Testing the textbook uncertainty estimate for a linear potential in two dimensions

(a) A particle in two dimensions has H = −∇² + V with V = r/2 (ħ²/2m = 1). E₀ is its lowest energy. The kinetic energy here is at least 1/⟨r²⟩. Let C be the minimum over s > 0 of F = 1/s² + V(s). Prove or refute the claim E₀ ≥ C.
(b) E₀ is its lowest energy with angular momentum ℓ = 1. The kinetic energy here is at least 4/⟨r²⟩. Let C be the minimum over s > 0 of F = 4/s² + V(s). The rest is as in (a).
(c) E₀ is its lowest energy with angular momentum ℓ = 3. The kinetic energy here is at least 16/⟨r²⟩. Let C be the minimum over s > 0 of F = 16/s² + V(s). The rest is as in (a).

Bounds, including those on C, are rounded outwards (lower ones down, upper ones up). Gaps and percentages come from the rounded numbers as printed.

(a) The ground state has no node, so work among radial states. Here ∇²ψ = ψ″ + ψ′/r, with weight r.

Jensen's inequality would settle it if V were convex in r², but r/2 is concave in it. Here F = s/2 + 1/s², and
  s²(F − 19/16) = s³/2 − 19s²/16 + 1 = (s − 19/12)²(s/2 + 19/48) + 53/6912 ≥ 0
while F(3/2) = 3/4 + 4/9 = 43/36 < 1.195. So C is at most that, and at least 19/16 > 1.187.

The state ψ = e^(−a²r²/2) has ⟨rⁿ⁺²⟩/⟨rⁿ⟩ = (n + 2)/(2a²) and ⟨r⟩ = √π/(2a), and kinetic energy a². So ⟨H⟩ = a² + √π/(4a), which has a minimum near a = 0.605, and a = 2/3 gives E₀ ≤ 4/9 + 3√π/8 < 1.110. That is less than C, so the claim is false.

A valid lower bound. For real W(r), integrating ‖ψ′ + Wψ‖² by parts gives H = A†A + U, with A = d/dr + W and U = V + div W − W², where div W = W′ + W/r (it is enough to treat ψ that vanish near r = 0). As A†A ≥ 0, E₀ ≥ inf U, and a number lies under U if the difference can be written with no negative term. With W = a, U = r/2 − a² + a/r, and inf U is largest near a = 0.500. For W = 1/2,
  div W = 1/(2r) and W² = 1/4
  U = r/2 − 1/4 + 1/(2r)
  r(U − 3/4) = r²/2 − r + 1/2 = (1/2)(r − 1)² ≥ 0
so E₀ ≥ 3/4 = 0.75.

So 0.750 ≤ E₀ ≤ 1.110, a gap of 33% of the zero-point energy. Numerically (uncertified) E₀ ≈ 1.0944. On the same scale the lower bound misses it by 31%, and the upper by 1.4%. C ≈ 1.1906 lies above the numerical E₀ by 8.8% of that scale.

(b) Writing ψ = re^(iθ)f(r) makes f a radial function in 4 dimensions, with ∇²f = f″ + 3f′/r and weight r³.

Jensen's inequality would settle it if V were convex in r², but r/2 is concave in it. Here F = s/2 + 4/s², and
  s²(F − 47/25) = s³/2 − 47s²/25 + 4 = (s − 5/2)²(s/2 + 247/400) + (1/400)(s − 15/2)² ≥ 0
while F(5/2) = 5/4 + 16/25 = 189/100 = 1.89. So C is at most that, and at least 47/25 = 1.88.

The state f = e^(−a²r²/2) has ⟨rⁿ⁺²⟩/⟨rⁿ⟩ = (n + 4)/(2a²) and ⟨r⟩ = 3√π/(4a), and kinetic energy 2a². So ⟨H⟩ = 2a² + 3√π/(8a), which has a minimum near a = 0.550, and a = 1/2 gives E₀ ≤ 1/2 + 3√π/4 < 1.830. That is less than C, so the claim is false.

A valid lower bound. For real W(r), integrating ‖f′ + Wf‖² by parts gives H = A†A + U, with A = d/dr + W and U = V + div W − W², where div W = W′ + 3W/r (it is enough to treat f that vanish near r = 0). With W = a, U = r/2 − a² + 3a/r, and inf U is largest near a = 0.721. For W = 2/3,
  div W = 2/r and W² = 4/9
  U = r/2 − 4/9 + 2/r
  r(U − 14/9) = r²/2 − 2r + 2 = (1/2)(r − 2)² ≥ 0
so E₀ ≥ 14/9 > 1.555.

So 1.555 ≤ E₀ ≤ 1.830, a gap of 15% of the height above the bottom of the well. Numerically (uncertified) E₀ ≈ 1.8093. On the same scale the lower bound misses it by 14%, and the upper by 1.1%. C ≈ 1.8899 lies above the numerical E₀ by 4.5% of that scale.

(c) Writing ψ = r³e^(3iθ)f(r) makes f a radial function in 8 dimensions, with ∇²f = f″ + 7f′/r and weight r⁷.

Jensen's inequality would settle it if V were convex in r², but r/2 is concave in it. Here F = s/2 + 16/s², and
  s²(F − 3) = s³/2 − 3s² + 16 = (s − 4)²(s/2 + 1) ≥ 0
while F(4) = 2 + 1 = 3. So C is exactly that.

The state f = e^(−a²r²/2) has ⟨rⁿ⁺²⟩/⟨rⁿ⟩ = (n + 8)/(2a²) and ⟨r⟩ = 35√π/(32a), and kinetic energy 4a². So ⟨H⟩ = 4a² + 35√π/(64a), which has a minimum near a = 0.495, and a = 1/2 gives E₀ ≤ 1 + 35√π/32 < 2.939. That is less than C, so the claim is false.

A valid lower bound. For real W(r), integrating ‖f′ + Wf‖² by parts gives H = A†A + U, with A = d/dr + W and U = V + div W − W², where div W = W′ + 7W/r (it is enough to treat f that vanish near r = 0). With W = a, U = r/2 − a² + 7a/r, and inf U is largest near a = 0.957. For W = 1,
  div W = 7/r and W² = 1
  U = r/2 − 1 + 7/r
  r(U − 41/15) = r²/2 − 56r/15 + 7 = (1/2)(r − 56/15)² + 7/225 ≥ 0
so E₀ ≥ 41/15 > 2.733.

So 2.733 ≤ E₀ ≤ 2.939, a gap of 7.0% of the height above the bottom of the well. Numerically (uncertified) E₀ ≈ 2.9345. On the same scale the lower bound misses it by 6.9%, and the upper by 0.15%. C = 3 lies above the numerical E₀ by 2.2% of that scale.